Delsarte–Yudin and Cohn–Woo three-point bounds for 14 axes on ℝP² with the Yukawa repulsion exp(−6r)/r

N = 14 undirected axes in ℝ³ act as classical particles. Two at an angle θ have the distance r = sin θ. The energy E sums exp(−6r)/r over all 91 pairs, and E₀ is its minimum.

Bounds are rounded outwards (lower ones down, upper ones up). The percentages that pairs and triples leave or close come from the printed bounds, and shares of the slack are rounded so that they add up.

Write exp(−6r)/r as f(t), with t = cos²θ. The zonal polynomials of ℝP² are P₁ = (3t − 1)/2, P₂ = (35t² − 30t + 3)/8, P₃ = (231t³ − 315t² + 105t − 5)/16, P₄ = (6435t⁴ − 12012t³ + 6930t² − 1260t + 35)/128, … By the addition theorem, each structure factor S_k = 1 + (1/7) Σ_pairs P_k(t) is a sum of squares. For h = Σ c_k P_k,
E = 98 c₀ − 7 h(1) + Σ_pairs (f − h) + 7 Σ_(k≥1) c_k S_k,
so E₀ ≥ 98 c₀ − 7 h(1) if h ≤ f and c₁, c₂, … ≥ 0.

Where should h touch f? The uniform moments are ⟨t^j⟩ = 1/3, 1/5, 1/7, 1/9, … If S₁ to S_m vanished, a particle's 13 partners would have Σ t^j = 14⟨t^j⟩ − 1 = 11/3, 9/5, 1, 5/9, … up to j = m. Rule m, the Gauss or Radau quadrature for these sums, puts w partners at each root t of a polynomial. As f's derivatives are nonnegative, its Hermite interpolant there is an h ≤ f. Each has c_k ≥ 0, and proves E₀ ≥ 7 Σ w f. The last column is the rule's own 1 + Σ w P_(m+1)(t), which no real configuration can make negative. All entries are calculated from the unrounded t and w.
m | polynomial | t (w) | f(t) | lower bound | S_(m+1)
1 | 39t − 11 | 11/39 (13) | 0.007312 | 0.665 | −3.4
2 | t(55t − 27) | 0 (5.53), 0.491 (7.47) | 0.002479, 0.01938 | 1.109 | −1.7
3 | 70t² − 45t + 3 | 0.076 (7.54), 0.567 (5.46) | 0.003248, 0.02937 | 1.2936 | 0.51
At m = 4, the rule has a root outside (0, 1). Rule 3 has S₅ = 4.3, S₆ = −1.1, S₇ = 0.62, S₈ = 0.90, S₉ = 1.6. Imposing S_k ≥ 0 up to k = 16 gives 1.3071.

For an explicit h of degree 3, round the nodes to 0.1, 0.1, 0.55, 0.55 (doubled where h is tangent). Calculated unrounded and shown to 6 decimals, f's divided differences are
order 0: 0.003555, 0.003555, 0.026631, 0.026631
order 1: 0.013217, 0.051281, 0.148689
order 2: 0.084587, 0.216463
order 3: 0.293057
h = 0.003555 + 0.013217(t − 0.1) + 0.084587(t − 0.1)² + 0.293057(t − 0.1)²(t − 0.55)
= 0.001467 + 0.031466t − 0.135206t² + 0.293057t³
= 0.02678 + 0.083268 P₁ + 0.060438 P₂ + 0.020298 P₃.
Here f − h = (t − 0.1)²(t − 0.55)² f⁽⁴⁾(ξ)/24 ≥ 0, h(1) = 0.19078 and E₀ ≥ 1.288.

Could real particles follow rule 3? Call its shells A, B. The polynomials ℓ_a = Σ ℓ_ak P_k that are 1 on shell a and 0 on the others are 0.4758 − 1.3557 P₁, 0.5242 + 1.3557 P₁. Sums of their products would be uniform averages, so a pair in shell c, at t, would carry 14 Σ ℓ_ak ℓ_bk P_k(t)/n_k − ℓ_a(1)δ_bc − ℓ_b(1)δ_ac triangles with the other sides a and b, where n_k = 1, 5 counts harmonics. The table uses the unrounded t and ℓ.
ab on c | Gram determinant (best signs) | count
AA on A | 0.815 | 2.939
AB on A | 0.395 | 3.602
BB on A | 0.102 | 1.857
AA on B | 0.395 | 4.975
AB on B | 0.102 | 2.566
BB on B | 0.153 | 1.893
The counts aren't all integers.

For three distinct particles x, y, z let u = x·y, v = x·z, p = y·z − uv and q = (1 − u²)(1 − v²). The zonal polynomials of the azimuths about x become Q₀ = 1, Q₁ = p, Q₂ = 2p² − q, Q₃ = 4p³ − 3pq, Q₄ = 8p⁴ − 8p²q + q², Q₅ = 16p⁵ − 20p³q + 5pq², … Averaged over triples, for i, j of the parity of k, M_k[i, j] = 12⟨u^i v^j Q_k⟩ + ⟨u^(i+j) (1 − u²)^k⟩ is positive semidefinite, by the same addition theorem, and the Gram determinant requires q ≥ p². A semidefinite program adds this up to total degree D, and interval arithmetic verifies its bound.
D | moments | nearest shells t (w) with w > 0.06, uncertified | lower bound | seconds
12 | 33 | 0.04 (3.2), 0.08 (2), 0.16 (2.6), 0.58 (5.2) | no gain | 0.4
16 | 63 | 0.02 (2.4), 0.1 (4.8), 0.26 (0.6), 0.57 (4.2), 0.61 (1) | 1.3132 | 0.6
20 | 107 | …, 0.05 (4.2), 0.15 (2.7), 0.41 (0.7), 0.58 (4.6), 0.68 (0.1) | 1.3247 | 2.6
24 | 168 | …, 0.04 (3), 0.11 (3.4), 0.29 (0.9), 0.53 (1.3), 0.6 (3.6) | 1.3282 | 33

The best of 1000 numerical descents has, numerically, the point group C2h, 8 kinds of site and the Delaunay coordinations 5 (×6), 6 (×8), with t from 7×10⁻⁵ to 0.640. Its verified energy gives 1.3282 ≤ E₀ ≤ 1.3496. Pairs alone leave 3.1% of the upper bound. Triples close 0% of that at D = 12, 14.4% at D = 16, 41.4% at D = 20 and 49.6% at D = 24, leaving 1.6%.

At D = 20 the gain over pairs (uncertified) falls to 95% without M₀, 31% without M₁, 33% without M₂, 30% without M₃, 63% without M₄ and 65% without M₅. It stays above 95% without q ≥ p². These tests don't cover the other constraints. At D = 24, S₁ to S₇ are 0.0033, 0.0071, 0.0013, 0.88, 3.1, 0.21, 0.24 in the relaxed optimum and 0.0066, 0.0047, 0.036, 0.95, 2.9, 0.40, 0.33 in the trial. On the trial, the certificate's slack comes from penalized triangles (25%), M₄ (17%), M₅ (13%), M₁ (11%), M₃ (10%), M₂ (6%) and smaller terms (18%). No pair's slack can exceed the gap, so interval bounds on it show that a ground state has every r ≥ 0.34.